Quantum bond vibrations in fluorenyl, C₁₃H₉

In a Su–Schrieffer–Heeger model without Coulomb terms, 13 π electrons in all, each of spin ½, move on 13 carbon atoms, bonded along 1–2–3–4–5–6–1, 4–13–8–9–10–11–12–13, 5–7–8. The one-electron matrix h has −t on each of the 15 bonds, and each t is the coordinate of its own untruncated oscillator, with the potential (t − 1)²/κ and the quantum ω. In units of an unstrained bond's hopping, κ = 1 and ω = 0.2. Enclose the ground energy E, counted from the free oscillators' zero-point energy.

Bounds are rounded outwards (lower ones down, upper ones up), and both terms of a bond's energy are rounded so as to lower it. The tables' gaps come from the printed numbers.

At t = 1, det(x + h) = (x − 1)(x + 1)(x² − 2)(x⁴ + x³ − 5x² − 3x + 4)(x⁵ − x⁴ − 6x³ + 4x² + 5x − 1). The occupied Hückel levels are −2.469, −1.891, −1.414, −1.293, −1.000, −0.705, −0.181, the last singly, which give −17.725. A Lewis structure that doubles 2–3, 4–13, 5–6, 7–8, 9–10, 11–12, at t = 2, gives E ≤ −6·3 = −18.

At any geometry the electrons' energy is at least −tr|X|, with X = h − μ, and tr|X| ≤ tr(A + XA⁻¹X)/2 for every matrix A > 0. That is quadratic in the t's, so H lies above a set of softened harmonic oscillators. For μ = 0 and a diagonal A, each atom adds −A/2. A bond gains −ct², with c the mean of 1/A on its two atoms, and its ground energy is −c/(1 − κc) + (ω/2)(√(1 − κc) − 1).
A = 2.5, as in McClelland's bound, gives E ≥ −13·1.25 − 15(0.6667 + 0.0226) = −26.5895. Better, take A = 2.4 on the nine atoms with two bonds and 2.8 on the four atoms with three bonds:
six bonds of type 2–2: c = 5/12, 1 − κc = 7/12, energy −0.7143 − 0.0237
six bonds of type 2–3: c = 65/168, 1 − κc = 103/168, energy −0.6311 − 0.0217
three bonds of type 3–3: c = 5/14, 1 − κc = 9/14, energy −0.5556 − 0.0199
So E ≥ −(9·2.4 + 4·2.8)/2 − 6·0.738 − 6·0.6528 − 3·0.5755 = −26.4713.

From above, relaxing the bonds to t = 1 + κp, with p the bond order, moves the levels to −3.83, −3.10, −2.27, −2.06, −1.61, −1.20, −0.26, at an elastic cost of 5.347. From the unrounded levels, that determinant gives E ≤ −23.060, and mixing in states with one phonon and one electron–hole pair gives E ≤ −23.187 (30 ms). The tables give upper minus lower bound relative to the upper bound's gain over Hückel, here 5.462. The choice A = |X|, with μ at the Fermi level, makes the inequality exact at one geometry, but here μ lies on the half-filled level, so |X| is singular. The first two rows are worked above, and the last bound is a separate certificate with a full matrix A.
A | E ≥ | gap
a number | −26.5895 | 62%
by number of bonds | −26.4713 | 60%
optimized (30 ms) | −23.887 | 13%

The optimized A leaves frequencies of 0.29, 0.40, 0.51, 0.52, 0.55, 0.59, 0.64, 0.68, 0.68, 0.72, 0.75, 0.75, 0.76, 0.77, 0.80 times ω. Against the determinant it loses 0.827, 32% of that in the potential's minimum and 68% in zero-point energy, while the phonon admixture gains 0.127. Uncertified:
bonds | relaxed t | mean t in the lower bound
1–2, 10–11 | 1.63 | 1.61
1–6, 9–10 | 1.70 | 1.69
2–3, 11–12 | 1.65 | 1.66
3–4, 12–13 | 1.65 | 1.62
4–5, 8–13 | 1.52 | 1.50
4–13 | 1.35 | 1.37
5–6, 8–9 | 1.56 | 1.54
5–7, 7–8 | 1.54 | 1.53

one change | range of relaxed t | E ≥, optimized A | E ≤ | gap
ω = 0.03 | as above | −23.382 | −23.081 | 5.6%
ω = 0.3 | as above | −24.158 | −23.242 | 17%
ω = 0.5 | as above | −24.659 | −23.340 | 23%
ω = 1 | as above | −25.787 | −23.534 | 39%
κ = 0.1 | 1.04 to 1.07 | −18.420 | −18.276 | 26%
κ = 0.2 | 1.08 to 1.14 | −19.052 | −18.826 | 21%
κ = 0.3 | 1.12 to 1.21 | −19.671 | −19.374 | 18%
κ = 1.2 | 1.41 to 1.84 | −25.077 | −24.272 | 12%
κ = 1.5 | 1.49 to 2.06 | −26.859 | −25.898 | 12%